Error bounds on the dipole moment μ_z of 1H-tetrazole

1H-Tetrazole, CH₂N₄, is the planar ring NH–N–N–N–CH, numbered 1 to 5 in that order. The ring atoms lie on a circle in the yz plane, with z pointing from its centre to N1 and numbers increasing from +z towards +y, and outside bonds are radial. It has N1–N2 = 1.33, N2–N3 = 1.29, N3–N4 = 1.36, N4–C5 = 1.31, C5–N1 = 1.36, N–H = 1.01 and C–H = 1.09 Å. Ĥ is the Coulomb Hamiltonian of 6 π electrons (30 more are frozen) in 5 orbitals: π₁² π₂² π₃² of Hartree–Fock (RHF) in cc-pVDZ, and the 2 virtual π combinations closest to the STO-3G space. Its rounded integrals define a finite-basis problem, not the continuum one. Energies are in mEh, with totals counted from E(RHF) = −256.773 Eh. The Fock levels are π₁ −675 (35% on N1), π₂ −454 (43% on N1), π₃ −413 (34% each on C5 and N2), π₄ 208 (39% on N2) and π₅ 269 (40% on N4). Percentages are uncertified weights of orbitals on atoms and, below, of vectors in excitations i → a of the RHF determinant (only the largest are listed).

ψ is the lowest of 50 ¹A′ states (in Cs), and A is the dipole moment μ_z, Σqz over all charges q, about the centre of nuclear charge (in D). Operators are projected on these states. Atomic orbitals are the valence STO-3G functions, projected on the active orbitals and Löwdin-orthogonalized. Enclose ⟨A⟩ in ψ from the means E, a and standard deviations σ, Δ of Ĥ, A in trial states φ: the normalized Møller–Plesset wavefunctions through a given order. A sharp floor under the second level may be used. Bounds are rounded outwards. Widths are taken from the printed bounds; other table entries, intermediate steps and diagnostics use unrounded values.

As an exception, ratios quoted in the text come from the printed numbers. Bounds on sin θ and the margin after ± are rounded up, and the worst-case cos θ down.

The one-electron matrix of A has the rounded eigenvalues −5.18, −1.33, −1.18, 4.5, 4.68, and the frozen electrons add 5.12. Filling the unrounded ones from either end with 3 pairs gives A₋ = −10.3 ≤ A ≤ A₊ = 21.2. Shell by shell, RHF gives 5.124 (frozen electrons) − 2×1.057 (π₁) + 2×0.303 (π₂) + 2×0.672 (π₃) ≈ 4.96. The determinant's Δ² = 2×2.68² (π₂ → π₄) + 2×2.54² (π₃ → π₅) + 2×1.01² (π₃ → π₄) + 2×0.878² (π₂ → π₅) + … ≈ 5.56², and its σ² = 232² is 15% π₃² → π₅², 15% π₃² → π₄² and 13% π₂ π₃ → π₄ π₅. The second ¹A′ level (35% π₂ → π₄), rounded down, is β = 256. A verified Cholesky factorization of Ĥ − β plus a rank-one term proves that only ψ lies below it (this step needs the whole matrix, and is not timed below).

Write ψ = φ cos θ + χ sin θ, with χ ⊥ φ. Any admixture of levels above β adds to the spread of φ's energy, so (Temple, Eckart) tan θ ≤ σ/(β − E), which for order 1 is 95.51/(256 + 50.5): at worst, sin θ = 0.2976 and cos θ = 0.9546. If B ⪰ 0 has mean b in φ, Cauchy–Schwarz gives ⟨B⟩ ≥ ⟨ψ|B|φ⟩²/b ≥ (b cos θ − Δ sin θ)²/b for a positive bracket (Weinhold). Here a = 4.96 and Δ = 4.876. For B = A + 10.3 the bracket is 15.26×0.9546 − 4.876×0.2976 = 13.12, so ⟨A⟩ ≥ −10.3 + 13.12²/15.26 ≈ 0.9. For B = 21.2 − A the bracket is 16.24×0.9546 − 4.876×0.2976 = 14.05, so ⟨A⟩ ≤ 21.2 − 14.05²/16.24 ≈ 9.1. Without Δ, the bound a ± (A₊ − A₋) sin θ = 4.96 ± 9.38 is 2.3 times as wide.

The same steps for each trial state, with the milliseconds taken to find it, give:
φ | dimension | ms | E | σ | a | Δ | sin θ ≤ | lower | upper
RHF | 1 | <0.1 | 0.0 | 232 | 4.96 | 5.56 | 0.672 | −6.6 | 17.0
order 1 | 28 | 0.1 | −50.5 | 95.5 | 4.96 | 4.88 | 0.298 | 0.9 | 9.1
order 2 | 50 | 0.2 | −59.1 | 43.8 | 4.95 | 4.69 | 0.138 | 3.4 | 6.6
order 3 | 50 | 0.2 | −60.9 | 20.9 | 4.92 | 4.62 | 0.0658 | 4.2 | 5.6
order 4 | 50 | 0.3 | −61.3 | 10.1 | 4.89 | 4.60 | 0.0320 | 4.58 | 5.20
order 6 | 50 | 0.3 | −61.4 | 2.44 | 4.85 | 4.58 | 0.00769 | 4.77 | 4.93
order 8 | 50 | 0.5 | −61.4 | 0.571 | 4.836 | 4.58 | 0.00180 | 4.819 | 4.853

The RHF value, 4.9586, is first excluded by order 6, and order 8 proves that correlation in this space lowers ⟨A⟩ by 0.105 to 0.140 D. ⟨A⟩ is positive, as order 1 is the first to prove. The width at order 8 is 27% of 0.127, the distance from RHF's 4.959 to the uncertified true 4.832.

Diagonalization (uncertified) gives E₀ = −61.39 and ⟨A⟩ = 4.8319, and locates the slack. For some of the trial states, the table compares the bound on sin θ that an exact E₀ would allow with the true value, and then shows what the error χ is made of and how much it changes ⟨A⟩:
φ | E − E₀ | Eckart's √((E − E₀)/(β − E₀)) | true sin θ | χ | unsigned cosine of χ and (A − a)φ | linear term, sin 2θ ⟨χ, Aφ⟩ | ⟨A⟩ − a
order 1 | 11 | 0.19 | 0.12 | 87% doubles | 0.092 | −0.10 | −0.13
order 2 | 2.3 | 0.085 | 0.054 | 76% doubles | 0.22 | −0.11 | −0.12
order 3 | 0.50 | 0.040 | 0.026 | 66% doubles | 0.35 | −0.084 | −0.086
order 4 | 0.11 | 0.020 | 0.013 | 57% doubles | 0.48 | −0.056 | −0.056
order 6 | 0.0067 | 0.0046 | 0.0032 | 46% doubles | 0.63 | −0.018 | −0.018

At order 2, the bound on sin θ is 2.6 times the truth: it allows for an error only 317 above E₀, while the root-mean-square excitation is 805. For order 2, (A − a)φ is 93% singles and χ mainly doubles, and taking the two as parallel overstates the linear term 4.5-fold.

With order 8's sin θ ≤ 0.00180, other observables are bounded too:
observable | range | RHF | a | Δ | lower | upper
C5–N1 π bond order, ½(u†v + v†u) summed over spin, for their atomic p_x orbitals u and v | [−1, 1] | 0.5483 | 0.5203 | 0.437 | 0.5187 | 0.5219
occupation of π₄, the number of electrons in that orbital | [0, 2] | 0 | 0.0787 | 0.361 | 0.0774 | 0.0801